Proving Temple's hypothesis for ¹A₁′, ³A₂″ and ¹A₂″ in He₆¹⁰⁺ (triangular prism, R = 1.25 bohr)

Two electrons move in the continuum around fixed nuclei: a right triangular prism with every edge R has He(1), He(2) and He(3) at its base, and He(4), He(5) and He(6) above them in that order, where R = 1.25. In atomic units Ĥ = h₁ + h₂ + 1/r₁₂, with h = −∇²/2 − 2/r_He(1) − 2/r_He(2) − 2/r_He(3) − 2/r_He(4) − 2/r_He(5) − 2/r_He(6). Energies omit the nuclear repulsion, 9·4/1.25 + 6·4/1.7678 ≈ 42.376. The point group is D3h, with He(1) at (0.72, 0, −0.63) and the others placed by symmetry. In each of the sectors ¹A₁′ (totally symmetric), ³A₂″ (transforming like z) and ¹A₂″, the levels are E₀ ≤ E₁ ≤ …, with each multiplet counted once. How much repulsion must a bound on E₁ keep for Temple's inequality to bound E₀?

Bounds are rounded outwards (lower ones and ρ down, upper ones up). Gaps and widths come from the printed numbers, and the gaps are rounded up.

For a normalized ψ of K symmetrized correlated Gaussians, λ = ⟨Ĥ⟩ is an upper bound and r = (Ĥ − λ)ψ is the residual. If λ < ρ ≤ E₁, then (Ĥ − E₀)(Ĥ − ρ) ≥ 0, which gives Temple's E₀ ≥ λ − ‖r‖²/(ρ − λ). Even with half its kinetic energy, h is certified to stay above −13.2. So with T the electrons' kinetic energy and any s > 0, Ĥ + c ≥ (T + s)/2 for c = 26.4 + s/2. Dividing the product by Ĥ + c discounts the residual's short wavelengths, and gives the weighted bound E₀ ≥ λ − μ(ρ + c)/(ρ − λ) for a certified μ ≥ 2⟨r|(T + s)⁻¹|r⟩. Both norms are rounded up far enough to cover the rounding of λ.

The states of h below −3.96 are counted by the eigenvalues above 1 of its Birman–Schwinger kernel. Expanding that in 1710 Sturmians, with a bound on the rest, shows that eigenvalue number 21 is at most 0.986, so there are only 20: 4×a₁′ + 3×a₂″ + 4×e′ + 2×e″ + a₂′. Gaussian orbitals |i⟩ approximate those, and 2×a₁′ + e′ more, marked °, allow for correlation. Bounds on their residuals prove h ≥ Σ eᵢ|i⟩⟨i| − 3.96(1 − P), where P projects on all 24. These are the main ones used below, with their radius about the centre of charge and their e:

orbital | √⟨r²⟩ | e
1a₁′ | 0.879 | −10.656
1a₂″ | 1.05 | −9.099
1e′ | 1.07 | −8.679
1e″ | 1.20 | −7.262
2a₁′ | 1.4 | −6.233
3a₁′ | 1.4 | −5.902
2e′ | 1.4 | −5.897
2a₂″ | 1.9 | −4.886
3e′ | 1.9 | −4.697
2e″ | 1.7 | −4.482
4e′ | 1.7 | −4.398
5a₁′° | 1.6 | −3.715

Without repulsion a configuration has its bare energy, the sum of its e. A state with an electron outside P is only known to lie above −10.656 − 3.96 = −14.616, a ceiling on every bound from these orbitals. Bazley's projection restores part of the repulsion: by Cauchy–Schwarz, 1/r₁₂ is at least the operator that is (Q r₁₂ Q)⁻¹ on a set Q of configurations and 0 elsewhere, so that replacement lowers every level. A bound is set either by an eigenvalue of the matrix inside Q or by something left outside. Q starts from the lowest two configurations. Each later step adds the lowest one outside if that holds the bound down, and otherwise the one that gains most at that step. The first few give a certificate: with their bare energies D on a diagonal and a rounded matrix M ≥ Q r₁₂ Q, completing squares in D + M⁻¹ − x leaves as many negative ones as there are eigenvalues below x. That is done with the exact M⁻¹ and shown rounded, without terms under 0.0005, and rounding M and x can leave it a little below the table's row for the same configurations. The conclusions use each table's last row, and not these short certificates. Each table also shows how far below λ the two bounds on E₀ fall with that ρ, rounded up.

¹A₁′ has 6·7/2 (a₁′⊗a₁′) + 3·4/2 (a₂″⊗a₂″) + 5·6/2 (e′⊗e′) + 2·3/2 (e″⊗e″) + 1·2/2 (a₂′⊗a₂′) = 46 configurations. With K = 64 (49 s), λ = −20.278020, ‖r‖² = 0.311, s = 5, c = 28.9 and μ = 5.54×10⁻⁵.

added to Q | its bare energy | ρ set by | ρ | ρ − λ | Temple gap | weighted gap
nothing |  | (1a₂″)² | −18.198 | 2.080020 | 0.150 | 0.000286
(1a₁′)² | −10.656 − 10.656 = −21.312 | (1a₂″)² | −18.198 | 2.080020 | 0.150 | 0.000286
(1a₂″)² | −9.099 − 9.099 = −18.198 | Q's matrix | −17.436 | 2.842020 | 0.110 | 0.000224
(1e″)² | −7.262 − 7.262 = −14.524 | Q's matrix | −17.416 | 2.862020 | 0.109 | 0.000223
1a₂″ 2a₂″ | −9.099 − 4.886 = −13.985 | Q's matrix | −17.398 | 2.880020 | 0.108 | 0.000222
1a₁′ 3a₁′ | −10.656 − 5.902 = −16.558 | Q's matrix | −17.391 | 2.887020 | 0.108 | 0.000221
(2a₁′)² | −6.233 − 6.233 = −12.466 | Q's matrix | −17.386 | 2.892020 | 0.108 | 0.000221
all 46 |  | Q's matrix | −17.358 | 2.920020 | 0.107 | 0.000219

Dropping the repulsion already gives ρ > λ. For the first three, with x = −17.417:

rows of M | rows of M⁻¹, to four decimals | diagonal of D + M⁻¹ − x
1.151  −0.231  −0.037 | 0.9026  0.1603  0.0488 | −2.9924
−0.231  1.373  −0.239 | 0.1603  0.7780  0.1304 | −0.0030
−0.037  −0.239  1.471 | 0.0488  0.1304  0.7022 | 3.5952

The quadratic form is about 3.595(v₃ + 0.014v₁ + 0.036v₂)² − 2.993(v₁ − 0.053v₂)² + 0.0007v₂². Outside Q nothing is below (1e′)² at −17.358, so E₁ ≥ −17.417, against the table's −17.416.

³A₂″ has 6·3 (a₁′⊗a₂″) + 5·2 (e′⊗e″) = 28 configurations. With K = 64 (55 s), λ = −19.022362, ‖r‖² = 0.320, s = 5, c = 28.9 and μ = 5.90×10⁻⁵.

added to Q | its bare energy | ρ set by | ρ | ρ − λ | Temple gap | weighted gap
nothing |  | 1e′ 1e″ | −15.941 | 3.081362 | 0.104 | 0.000249
1a₁′ 1a₂″ | −10.656 − 9.099 = −19.755 | 1e′ 1e″ | −15.941 | 3.081362 | 0.104 | 0.000249
1e′ 1e″ | −8.679 − 7.262 = −15.941 | 1a₁′ 2a₂″ | −15.542 | 3.480362 | 0.0920 | 0.000227
1a₁′ 2a₂″ | −10.656 − 4.886 = −15.542 | 1a₂″ 2a₁′ | −15.332 | 3.690362 | 0.0868 | 0.000217
1a₂″ 2a₁′ | −9.099 − 6.233 = −15.332 | Q's matrix | −15.318 | 3.704362 | 0.0864 | 0.000217
1e″ 4e′ | −7.262 − 4.398 = −11.660 | Q's matrix | −15.310 | 3.712362 | 0.0862 | 0.000216
1e″ 3e′ | −7.262 − 4.697 = −11.959 | Q's matrix | −15.303 | 3.719362 | 0.0861 | 0.000216
all 28 |  | Q's matrix | −15.290 | 3.732362 | 0.0858 | 0.000216

Dropping the repulsion already gives ρ > λ. For the first three, with x = −15.319:

rows of M | rows of M⁻¹, to four decimals | diagonal of D + M⁻¹ − x
1.507  −0.203  −0.194 | 0.6832  0.0828  0.0657 | −3.7528
−0.203  1.637  0.048 | 0.0828  0.6213  −0.0070 | −0.0007
−0.194  0.048  1.958 | 0.0657  −0.0070  0.5174 | 0.2944

The quadratic form is about −3.753(v₁ − 0.022v₂ − 0.017v₃)² + 0.296(v₃ − 0.019v₂)² + 0.0011v₂². Outside Q nothing is below 1a₂″ 2a₁′ at −15.332, so E₁ ≥ −15.332.

¹A₂″ has 6·3 (a₁′⊗a₂″) + 5·2 (e′⊗e″) = 28 configurations. With K = 64 (49 s), λ = −18.600808, ‖r‖² = 0.412, s = 5, c = 28.9 and μ = 9.35×10⁻⁵.

added to Q | its bare energy | ρ set by | ρ | ρ − λ | Temple gap | weighted gap
nothing |  | 1e′ 1e″ | −15.941 | 2.659808 | 0.155 | 0.000456
1a₁′ 1a₂″ | −10.656 − 9.099 = −19.755 | 1e′ 1e″ | −15.941 | 2.659808 | 0.155 | 0.000456
1e′ 1e″ | −8.679 − 7.262 = −15.941 | 1a₁′ 2a₂″ | −15.542 | 3.058808 | 0.135 | 0.000409
1a₁′ 2a₂″ | −10.656 − 4.886 = −15.542 | 1a₂″ 2a₁′ | −15.332 | 3.268808 | 0.127 | 0.000389
1a₂″ 2a₁′ | −9.099 − 6.233 = −15.332 | Q's matrix | −15.035 | 3.565808 | 0.116 | 0.000364
1a₂″ 5a₁′° | −9.099 − 3.715 = −12.814 | Q's matrix | −15.031 | 3.569808 | 0.116 | 0.000364
2e′ 2e″ | −5.897 − 4.482 = −10.379 | Q's matrix | −15.026 | 3.574808 | 0.116 | 0.000363
all 28 |  | Q's matrix | −15.017 | 3.583808 | 0.115 | 0.000363

Dropping the repulsion already gives ρ > λ. For the first three, with x = −15.021:

rows of M | rows of M⁻¹, to four decimals | diagonal of D + M⁻¹ − x
1.045  −0.280  −0.220 | 1.0468  0.2473  0.1120 | −3.6872
−0.280  1.162  0.051 | 0.2473  0.9200  0.0039 | 0.0000
−0.220  0.051  1.944 | 0.1120  0.0039  0.5270 | 0.0060

The quadratic form is about −3.687(v₁ − 0.067v₂ − 0.030v₃)² + 0.0166(v₂ + 0.685v₃)² + 0.0016v₃². Outside Q nothing is below 1a₂″ 2a₁′ at −15.332, so E₁ ≥ −15.332.

Below, E₀ is enclosed by λ and the smallest gap. Separate Ritz calculations bound E₁ from above. The width of E₀'s enclosure is given relative to the ionization energy (the ion's ground energy, from a separate trial function, less this level's upper bound: −10.654 + 20.278 = 9.624 for ¹A₁′, −10.654 + 19.022 = 8.368 for ³A₂″, −10.654 + 18.600 = 7.946 for ¹A₂″).

sector | leading configurations of E₀ → E₁ (uncertified) | E₀ | width | E₁ | E₁ − E₀
¹A₁′ | (1a₁′)² (98%) → (1a₂″)² (95%) | [−20.278239, −20.278020] | 0.0023% | [−17.358, −17.293] | [2.920, 2.986]
³A₂″ | 1a₁′ 1a₂″ (over 99%) → 1e′ 1e″ (98%) | [−19.022578, −19.022362] | 0.0026% | [−15.29, −15.245] | [3.732, 3.778]
¹A₂″ | 1a₁′ 1a₂″ (98%) → 1a₁′ 2a₂″ (71%) | [−18.601171, −18.600808] | 0.0046% | [−15.017, −14.963] | [3.583, 3.639]

The second Ritz value of ψ's Gaussians, −17.236 in ¹A₁′, −15.037 in ³A₂″ and −14.847 in ¹A₂″, is above E₁ and would be a false ρ. The lowest triplet is ³A₂″, as the same methods give ³E′ ≥ −18.604, ³E″ ≥ −17.187, ³A₂′ ≥ −16.655 and at least −16.191 in every other sector.